Cutting a 16-site piece of the square lattice into fragments: lower bounds in the Hubbard model

The sites, with one orbital each, lie on a square grid:

 1   2   3
 4   5   6   7
     8   9  10  11
        12  13  14
            15  16

The 22 nearest-neighbour bonds are 1–2–3, 4–5–6–7, 8–9–10–11, 12–13–14, 15–16, 1–4, 2–5, 3–6, 5–8, 6–9, 7–10, 9–12, 10–13, 11–14, 13–15 and 14–16. The Hamiltonian is H = −t Σ hᵢⱼ + U Σ nᵢ↑nᵢ↓, where hᵢⱼ = Σσ (c†ᵢσ cⱼσ + h.c.) hops along a bond. Here t = 1 and U = 2, so energies are in units of t.

We bound E₀, the lowest energy of this finite lattice model with 15 electrons, using interacting pieces of at most six sites.

Bounds are rounded outwards (lower ones down, upper ones up, after a tiny safety margin that can shift even round values), unless marked “about”. Gaps and percentages come from the printed numbers.

From above, the best determinant found gives −14.721 and a matrix-product state of bond dimension 200 gives E₀ ≤ −15.669, with a hopping energy of −20.5. For a lower bound, put xᵢ = nᵢ − 1 and qᵢ = xᵢ²/2. Since Σxᵢ = −1, the on-site terms equal 2Σqᵢ − 1, and any multiple μ(Σxᵢ + 1) can be subtracted. If H is cut into pieces, E₀ is at least the sum of their lowest eigenvalues, each taken over all electron numbers N and spins S (Anderson's bound).

Start with the bonds. Each term is shared equally among those of the 22 pieces that contain it. Here μ = −2.4, which leaves a constant of 1.4. Like pieces share a row.

piece | how many | N, S | energy ≥
−h₁₂ + q₁ + (2/3)q₂ + 1.2x₁ + 0.8x₂ | 4 | 2, 0 | −1.653
−h₁₄ + q₁ + q₄ + 1.2(x₁ + x₄) | 2 | 1, 1/2 | −1.701
−h₂₅ + (2/3)q₂ + 0.5q₅ + 0.8x₂ + 0.6x₅ | 2 | 2, 0 | −1.737
−h₃₆ + q₃ + 0.5q₆ + 1.2x₃ + 0.6x₆ | 10 | 2, 0 | −1.721
−h₅₆ + 0.5(q₅ + q₆) + 0.6(x₅ + x₆) | 4 | 2, 0 | −1.766

So E₀ ≥ 1.4 − 4×1.653 − 2×1.701 − 2×1.737 − 10×1.721 − 4×1.766 = −36.362. The pieces' ground states disagree: ⟨q₁⟩ is 0.206 in {1, 2} but 0.250 in {1, 4} (the symmetry-averaged trial state has 0.168). Moving a little of a term to the piece where it contributes the higher energy raises the sum.

The next table tunes the shares, then adds a free-electron piece that spans the whole graph (its minimum is −Σ|one-electron levels|), and then lets overlapping pieces trade terms Sᵢ·Sⱼ, xᵢxⱼ and longer hops that cancel in the sum. Each entry has its own tuned μ.

pieces | how many | sites in each | equal | tuned | free piece | trades | gap/hopping energy | seconds
bonds | 22 | 2 | −36.20 | −35.59 | −20.26 | −20.26 | 22% | 0.8
stars (a site and its neighbours) | 16 | 3–5 | −21.68 | −19.54 | −18.59 | −18.38 | 13% | 2.3
connected triples | 45 | 3 | −26.11 | −25.04 | −19.17 | −19.04 | 16% | 3.2
squares | 7 | 4 | −18.81 | −18.46 | −18.05 | −18.02 | 11% | 1.0
connected sets of four | 89 | 4 | −25.25 | −18.26 | −18.00 | −17.80 | 10% | 54
fused squares (joined in pairs where they share a bond) | 6 | 6 | −18.85 | −17.64 | −17.37 | −17.24 | 7.7% | 8.9

For the fused squares, the three steps remove 38%, 8% and 4% of the equal shares' gap. Without the free piece, the tuned bonds and connected triples do worse than simply dropping U, which gives about −21.58.

Here is a whole certificate on the fused squares, with the shares from the column “free piece” rounded. Here μ = −0.5, which leaves a constant of −0.5. Two pieces are left with no terms. Copies are images under the twofold symmetry of H. A piece's slack is its mean in the symmetry-averaged trial state less its bound.

piece | copies | N, S | energy ≥ | slack
−0.9(h₁₂ + h₁₄) − 0.8(h₂₃ + h₂₅) − 0.6h₃₆ − 0.7h₄₅ − 0.3h₅₆ + 2(q₁ + q₂ + q₃ + q₄) + 1.2q₅ + 1.1q₆ + 0.5(x₁ + x₂ + x₃ + x₄) + 0.3(x₅ + x₆) | 2 | 5, 1/2 | −3.404 | 0.323
−0.3(h₅₆ + h₆₇ + h₇,₁₀) − 0.6(h₅₈ + h₈₉) − 0.4h₆₉ − 0.2h₉,₁₀ + 0.8q₅ + 0.6q₆ + q₇ + q₉ + 2q₈ + 0.3q₁₀ + 0.2(x₅ + x₇ + x₉) + 0.1(x₆ + x₁₀) + 0.5x₈ | 2 | 6, 0 | −1.851 | 0.354
−0.1(h₁₂ + h₁₄ + h₁₄,₁₆ + h₁₅,₁₆) − 0.2(h₂₃ + h₂₅ + h₁₁,₁₄ + h₁₃,₁₄) − 0.4(h₃₆ + h₅₆ + h₅₈ + h₆₇ + h₆₉ + h₇,₁₀ + h₈₉ + h₉,₁₀ + h₉,₁₂ + h₁₀,₁₁ + h₁₀,₁₃ + h₁₂,₁₃) − 0.3(h₄₅ + h₁₃,₁₅) + 0.1(x₇ + x₉) | 1 | free | −6.449 | 0.434

So E₀ ≥ −0.5 − 2×3.404 − 2×1.851 − 6.449 = −17.459. The slacks of all copies add up to 1.788, which is this certificate's gap up to rounding, and 40% of that lies in the piece on {5, 6, 7, 8, 9, 10} and its image. The best entry in the table of all the cuts gives −17.24 ≤ E₀ ≤ −15.669.